Testing the harmonic approximation for a well with an algebraic tail on the half-line

(a) A particle on the half-line x > 0, with ψ(0) = 0, has H = −d²/dx² + V with V = −12/(1 + x²)² (ħ²/2m = 1). E₀ is its lowest energy. Let C be the estimate of E₀ from the harmonic approximation at the minimum of V. Prove or refute the claim E₀ ≥ C.
(b) As in (a), with V = −36/(1 + x²)².
(c) As in (a), with V = −60/(1 + x²)².

Bounds are rounded outwards (lower ones down, upper ones up), and in the proof C is rounded towards E₀. Gaps and percentages come from the rounded numbers as printed.

(a) Writing ψ = xf(x) makes f a radial function in 3 dimensions, with ∇²f = f″ + 2f′/x and weight x². Put y = 1/(1 + x²) ∈ (0, 1], so that y′ = −2xy², x² = 1/y − 1 and V = −12y².

V is least at x = 0, where V ≈ −12 + 24x², a 3-dimensional oscillator. So C = −12 + 3√24 = 6√6 − 12 > 2.696.

The state f = y^a has ⟨yⁿ⁺¹⟩/⟨yⁿ⟩ = (4a + 2n − 3)/(2(2a + n)), and kinetic energy 3a(4a − 3)/(2(2a + 1)). So ⟨H⟩ = 3a(4a − 3)/(2(2a + 1)) − 3(4a − 1)(4a − 3)/(2a(2a + 1)), which has a minimum near a = 1.89, and a = 2 gives E₀ ≤ 3 − 21/4 = −9/4 = −2.25. That is less than C, so the claim is false.

A valid lower bound. For real W(x), integrating ‖f′ + Wf‖² by parts gives H = A†A + U, with A = d/dx + W and U = V + div W − W², where div W = W′ + 2W/x. As A†A ≥ 0, E₀ ≥ inf U, and a number lies under U if the difference can be written with no negative term. With W = x(ay + by²), U = (a − a²)y + (a² − 2ab + 2a − b − 12)y² + (2ab − b² + 4b)y³ + b²y⁴, and inf U is largest near a = 3.92 and b = −0.735. For W = x(4y − 4y²/5),
  div W = 4y + 44y²/5 − 16y³/5 and W² = 16y − 112y²/5 + 176y³/25 − 16y⁴/25
  U = −12y + 96y²/5 − 256y³/25 + 16y⁴/25
  U + 123/50 = (y − 1/2)²[(1 − y)(224/25 − 16y/25) + 4/25] + (8/25)(y − 3/4)² ≥ 0
so E₀ ≥ −123/50 = −2.46.

So −2.460 ≤ E₀ ≤ −2.250, a gap of 9.1% of the binding energy. Numerically (uncertified) E₀ ≈ −2.2989. On the same scale the lower bound misses it by 7.0%, and the upper by 2.1%. C ≈ 2.6969 lies above the numerical E₀ by 217% of that scale.

(b) Put y = 1/(1 + x²) ∈ (0, 1], so that y′ = −2xy², x² = 1/y − 1 and V = −36y².

V is least at x = 0, where V ≈ −36 + 72x², a 3-dimensional oscillator. So C = −36 + 3√72 = 18√2 − 36 > −10.545.

The state f = y^a has ⟨yⁿ⁺¹⟩/⟨yⁿ⟩ = (4a + 2n − 3)/(2(2a + n)), and kinetic energy 3a(4a − 3)/(2(2a + 1)). So ⟨H⟩ = 3a(4a − 3)/(2(2a + 1)) − 9(4a − 1)(4a − 3)/(2a(2a + 1)), which has a minimum near a = 3.66, and a = 4 gives E₀ ≤ 26/3 − 195/8 = −377/24 < −15.708. That is less than C, so the claim is false.

A valid lower bound. With W = x(ay + by²), U = (a − a²)y + (a² − 2ab + 2a − b − 36)y² + (2ab − b² + 4b)y³ + b²y⁴, and inf U is largest near a = 8.34 and b = −1.65. For W = x(67y/8 − 27y²/16),
  div W = 67y/8 + 295y²/16 − 27y³/4 and W² = 4489y/64 − 3149y²/32 + 7965y³/256 − 729y⁴/256
  U = −3953y/64 + 2587y²/32 − 9693y³/256 + 729y⁴/256
  U + 255/16 = (1 − y)[(y − 2/3)²(3363/320 − 729y/256) + (6627/320)(y − 104/141)²] ≥ 0
so E₀ ≥ −255/16 > −15.938.

So −15.938 ≤ E₀ ≤ −15.708, a gap of 1.5% of the binding energy. Numerically (uncertified) E₀ ≈ −15.8073. On the same scale the lower bound misses it by 0.83%, and the upper by 0.63%. C ≈ −10.5442 lies above the numerical E₀ by 33% of that scale.

(c) Put y = 1/(1 + x²) ∈ (0, 1], so that y′ = −2xy², x² = 1/y − 1 and V = −60y².

V is least at x = 0, where V ≈ −60 + 120x², a 3-dimensional oscillator. So C = −60 + 3√120 = 6√30 − 60 > −27.137.

The state f = y^a has ⟨yⁿ⁺¹⟩/⟨yⁿ⟩ = (4a + 2n − 3)/(2(2a + n)), and kinetic energy 3a(4a − 3)/(2(2a + 1)). So ⟨H⟩ = 3a(4a − 3)/(2(2a + 1)) − 15(4a − 1)(4a − 3)/(2a(2a + 1)), which has a minimum near a = 4.89, and a = 5 gives E₀ ≤ 255/22 − 969/22 = −357/11 < −32.454. That is less than C, so the claim is false.

A valid lower bound. With W = x(ay + by²), U = (a − a²)y + (a² − 2ab + 2a − b − 60)y² + (2ab − b² + 4b)y³ + b²y⁴, and inf U is largest near a = 11.4 and b = −2.27. For W = x(172y/15 − 7y²/3),
  div W = 172y/15 + 379y²/15 − 28y³/3 and W² = 29584y/225 − 41624y²/225 + 2653y³/45 − 49y⁴/9
  U = −27004y/225 + 33809y²/225 − 3073y³/45 + 49y⁴/9
  U + 163/5 = (1 − y)[(y − 4/5)²(332/15 − 49y/9) + 32(y − 1213/1600)² + 10213/240000] ≥ 0
so E₀ ≥ −163/5 = −32.6.

So −32.600 ≤ E₀ ≤ −32.454, a gap of 0.53% of the zero-point energy (27.5). Numerically (uncertified) E₀ ≈ −32.4818. On the same scale the lower bound misses it by 0.43%, and the upper by 0.10%. C ≈ −27.1366 lies above the numerical E₀ by 19% of that scale.